Weighted cluster bounds for the extended Hubbard model on a chain with hexagons and four sites per cell at n = 1

Spin-½ electrons move on an infinite one-dimensional lattice with sites A, B, C and D in each cell. Each cell's bonds, with the far end's cell offset in brackets, are of five types:
  α: A–B
  β: B–D
  γ: C–D
  δ: A–A(1)
  ζ: D–D(1)
Coordination numbers are 3 for A, 2 for B, 1 for C, and 4 for D.

  H = Σ_bonds [−t T_ij + V q_i q_j] + Σ_sites (U/2) q_i²,

with T_ij = Σ_σ (c†_iσ c_jσ + h.c.) and q_i = n_i − 1. Here t = 1, V = 2 and U = 16. There is n = 1 electron per site, and e is the ground-state energy per site. How well do clusters of 2 to 8 sites bound e from below?

Bounds are rounded outwards (lower ones down, upper ones up), and levels are rounded down unless marked “about”. Gaps and percentages come from the printed numbers.

Single bonds. Sharing each site's terms equally among its bonds writes H as a sum of two-site operators h.
  α, 1 per cell (1 = A, 2 = B): h = −T_12 + 2 q_1 q_2 + (8/3) q_1² + 4 q_2². With N = 0 to 4 electrons the lowest levels are 26/3, 10/3 − (1/3)√13 ≥ 2.1314, 7/3 − (1/3)√85 ≥ −0.7399, 10/3 − (1/3)√13 ≥ 2.1314 and 26/3.
  β, 1 per cell (1 = B, 2 = D): h = −T_12 + 2 q_1 q_2 + 4 q_1² + 2 q_2². The levels are 8, 3 − √2 ≥ 1.5857, 2 − 2√2 ≥ −0.8285, 3 − √2 ≥ 1.5857 and 8.
  γ, 1 per cell (1 = C, 2 = D): h = −T_12 + 2 q_1 q_2 + 8 q_1² + 2 q_2². The levels are 12, 5 − √10 ≥ 1.8377, 4 − 2√5 ≥ −0.4722, 5 − √10 ≥ 1.8377 and 12.
  δ, 1 per cell (1 = A, 2 = A): h = −T_12 + 2 q_1 q_2 + (8/3)(q_1² + q_2²). The levels are 22/3, 5/3, 5/3 − (1/3)√61 ≥ −0.9368, 5/3 and 22/3.
  ζ, 1 per cell (1 = D, 2 = D): h = −T_12 + 2 q_1 q_2 + 2(q_1² + q_2²). The levels are 6, 1, 1 − √5 ≥ −1.2361, 1 and 6.
The minima add, so e ≥ [−0.7399 − 0.8285 − 0.4722 − 0.9368 − 1.2361]/4 ≥ −1.0534.

Upper bounds come from trial states. Uncorrelated sites, filled at random so as to minimize just the on-site terms, have energy 0. A Hartree–Fock state in a doubled cell (local spins up to 0.49, hardly any net spin) gives e ≤ −0.1765. Matrix-product states of bond dimension 16, 40 and 100 give e ≤ −0.2113, −0.2168 and −0.2185. A gap is the distance from a lower bound to −0.2185, relative to the energy 0.2185 gained over the uncorrelated sites.

Anderson's clusters. Averaging a ground state over the lattice's symmetries keeps its energy and gives equivalent terms equal means. So if a cluster operator h has the same total coefficient, for each type of term, as one cell of H, then 4e = ⟨h⟩, which is at least the lowest level λ of h over all sectors of particle number and Sᶻ. Particle–hole symmetry makes a chemical potential unnecessary. A cluster's means refer to the lowest state of h, or to a mixture if there are several. Several clusters (I, II, …) may share h, and then their λ add. In equal sharing, each of them counts once for every symmetric copy that it has per cell. The table gives the lower bound on e when each total is shared equally, and when the shares are optimized. Sites are named by position, so B1 is site B of cell 1.
row | sites | shape | bonds | largest sector | equal weights | optimized | gap | seconds
(a) | A0 B0 D0; C0 D0 D1; A0 B0 A1 | path; path; path | 1α 1β; 1γ 1ζ; 1α 1δ | 9 | −0.7407 | −0.5198 | 138% | 0.2
(b) | A0 B0 C0 D0; A0 B0 D0 A1; A0 B0 D0 D1 | path; path; path | 1α 1β 1γ; 1α 1β 1δ; 1α 1β 1ζ | 36 | −0.7802 | −0.5122 | 134% | 0.4
(c) | A0 B0 C0 D0; A0 A1 B1 A2; C0 D0 C1 D1 | path; star; path | 1α 1β 1γ; 1α 2δ; 2γ 1ζ | 36 | −0.5877 | −0.4325 | 98% | 0.2
(d) | A0 B0 C0 D0 A1; A0 B0 C0 D0 D1 | path; tree | 1α 1β 1γ 1δ; 1α 1β 1γ 1ζ | 100 | −0.6098 | −0.3943 | 80% | 0.3
(e) | A0 B0 C0 D0 D1; A0 A1 B1 D1 A2 | tree; tree | 1α 1β 1γ 1ζ; 1α 1β 2δ | 100 | −0.4881 | −0.3163 | 45% | 0.3
(f) | A0 B0 C0 D0 A1 D1 | tree | 1α 1β 1γ 1δ 1ζ | 400 | −0.4174 | −0.3832 | 75% | 0.2
(g) | A0 B0 C0 D0 A1 B1 D1 | 6-ring, one dangling site | 2α 2β 1γ 1δ 1ζ | 1225 | −0.3952 | −0.3804 | 74% | 2
(h) | A0 D0 A1 B1 C1 D1 D2 | tree | 1α 1β 1γ 1δ 2ζ | 1225 | −0.3928 | −0.3162 | 45% | 1
(i) | A0 B0 C0 D0 A1 B1 C1 D1 | 6-ring, two dangling sites | 2α 2β 2γ 1δ 1ζ | 4900 | −0.3779 | −0.3779 | 73% | 4
(j) | A0 D0 A1 B1 C1 D1 A2 D2 | tree | 1α 1β 1γ 2δ 2ζ | 4900 | −0.3484 | −0.2378 | 8.8% | 3
With equal weights (b) and (d) each lose to some smaller cluster. Optimized, (e) with 5 sites beats every equal-weight row. At equal size, optimized (h) beats (g) and (j) beats (i) despite having fewer bonds.

Number the sites as listed, from 1. Row (a) has bonds α 12, β 23 in I, γ 12, ζ 23 in II and α 12, δ 13 in III. Its optimized weights round to
  h on I = −0.46 T_12 − T_23 + 0.03 q_1² + 8.01 q_2² + 0.64 q_3² + 1.74 q_1 q_2 + 2 q_2 q_3.
  h on II = −T_12 − T_23 + 8 q_1² + 7.71 q_2² − 0.35 q_3² + 2 q_1 q_2 + 2 q_2 q_3.
  h on III = −0.54 T_12 − T_13 + 6.25 q_1² + 1.72 q_3² − 0.01 q_2² + 0.26 q_1 q_2 + 2 q_1 q_3.
With 0, 1, 2, … electrons the lowest levels are about 12.42, 0.54, −0.622, −0.624, −0.622, 0.54, 12.42 on I; 19.36, 7.11, −0.766, −0.769, −0.766, 7.11, 19.36 on II; 10.22, 1.48, −0.684, −0.687, −0.684, 1.48, 10.22 on III. The proved minima give e ≥ [−0.6239 − 0.7689 − 0.6868]/4 = −0.5199. A separate certificate, not shown, has less rounded coefficients, and its own minima over all particle numbers give −0.5198.

Row (d) has bonds α 12, β 24, γ 34, δ 15 in I and α 12, β 24, γ 34, ζ 45 in II. Its optimized weights round to
  h on I = −0.96 T_12 − 0.03 T_24 − 0.01 T_34 − T_15 + 7.71 q_1² + 0.27 q_5² + 3.93 q_2² + 0.08 q_3² + 0.02 q_4² − 0.97 q_1 q_2 + 3.04 q_2 q_4 − 0.08 q_3 q_4 + 2 q_1 q_5.
  h on II = −0.04 T_12 − 0.97 T_24 − 0.99 T_34 − T_45 + 0.02 q_1² + 4.07 q_2² + 7.92 q_3² + 8 q_4² − 0.02 q_5² + 2.97 q_1 q_2 − 1.04 q_2 q_4 + 2.08 q_3 q_4 + 2 q_4 q_5.
The levels are about 16.00, 6.82, −0.13, −0.737, −0.738, −0.731, −0.738, −0.737, −0.13, 6.82, 16.00 on I; 26.00, 14.16, 6.23, −0.55, −0.849, −0.845, −0.849, −0.55, 6.23, 14.16, 26.00 on II. The proved minima give e ≥ [−0.7383 − 0.8486]/4 ≥ −0.3968. A separate certificate with less rounded coefficients gives −0.3943.

Row (e) has bonds α 12, β 24, γ 34, ζ 45 in I and α 23, β 34, δ 12 25 in II. Its optimized weights round to
  h on I = −0.09 T_12 − 0.92 T_24 − T_34 − T_45 + 4.63 q_2² + 8 q_3² + 7.9 q_4² + 0.1 q_5² + 3.11 q_1 q_2 + 0.08 q_2 q_4 + 2 q_3 q_4 + 2 q_4 q_5.
  h on II = −0.91 T_23 − 0.08 T_34 − (T_12 + T_25)/2 + 0.37(q_1² + q_5²)/2 + 7.63 q_2² + 3.37 q_3² − 1.11 q_2 q_3 + 1.92 q_3 q_4 + 2(q_1 q_2 + q_2 q_5)/2.
The levels are about 27.82, 15.19, 6.85, −0.45, −0.851, −0.848, −0.851, −0.45, 6.85, 15.19, 27.82 on I; 14.18, 5.41, 0.04, −0.25, −0.418, −0.417, −0.418, −0.25, 0.04, 5.41, 14.18 on II. The proved minima give e ≥ [−0.8514 − 0.4185]/4 ≥ −0.3175. A separate certificate with less rounded coefficients gives −0.3163.

Row (j) has bonds α 34, β 46, γ 56, δ 13 37, ζ 26 68. In its certificate, h is the sum over rows of the coefficient times the average of the operators.
operators | equal share | mean at equal shares (uncertified) | optimized coefficient, rounded
q_i² on A, total 8:
  q_1², q_7² | 2/3 | 0.03 | 0.34
  q_3² | 1/3 | 0.09 | 7.66
q_i² on D, total 8:
  q_2², q_8² | 2/3 | 0.02 | 0.09
  q_6² | 1/3 | 0.10 | 7.91
The terms that leave no choice add −T_34 − T_46 − T_56 − (T_13 + T_37)/2 − (T_26 + T_68)/2 + 8 q_4² + 8 q_5² + 2 q_3 q_4 + 2 q_4 q_6 + 2 q_5 q_6 + 2(q_1 q_3 + q_3 q_7)/2 + 2(q_2 q_6 + q_6 q_8)/2.
The levels are about 42.00, 27.39, 15.39, 6.97, −0.37, −0.64, −0.79, −0.916, −0.951, −0.916, −0.79, −0.64, −0.37, 6.97, 15.39, 27.39, 42.00. The proved minimum gives e ≥ −0.9509/4 ≥ −0.2378. Equal weights let ⟨q_6²⟩ exceed ⟨q_2²⟩ by 0.08, and the optimum brings both to about 0.05.

Reweighting (j) gains 0.1106, or 85% of its gap at equal weights.

The gap 0.0193 of (j) splits among the terms of H by the difference of their uncertified means:
term | coefficient per site | mean in the bound | in the best trial state | part of the gap
T_ij on α bonds | −0.25 | 0.4072 | 0.4211 | −0.0035
T_ij on β bonds | −0.25 | 0.3149 | 0.3102 | 0.0012
T_ij on γ bonds | −0.25 | 0.3962 | 0.4337 | −0.0094
T_ij on δ bonds | −0.25 | 0.3996 | 0.2896 | 0.0275
T_ij on ζ bonds | −0.25 | 0.3674 | 0.2559 | 0.0279
q_i² on A | 2 | 0.0425 | 0.0347 | −0.0156
q_i² on B | 2 | 0.0265 | 0.0257 | −0.0016
q_i² on C | 2 | 0.0146 | 0.0155 | 0.0018
q_i² on D | 2 | 0.0495 | 0.0432 | −0.0126
q_i q_j on α bonds | 0.5 | −0.0143 | −0.0145 | −0.0001
q_i q_j on β bonds | 0.5 | −0.0107 | −0.0105 | 0.0001
q_i q_j on γ bonds | 0.5 | −0.0136 | −0.0149 | −0.0007
q_i q_j on δ bonds | 0.5 | −0.0140 | −0.0098 | 0.0021
q_i q_j on ζ bonds | 0.5 | −0.0126 | −0.0085 | 0.0021
These approximate parts add up to 0.0192.

Result: −0.2378 ≤ e ≤ −0.2185, a gap of 8.8%. The lower bound comes from row (j), as worked above. The best mean-field energy found, −0.1765, is too high by 0.0420 to 0.0613.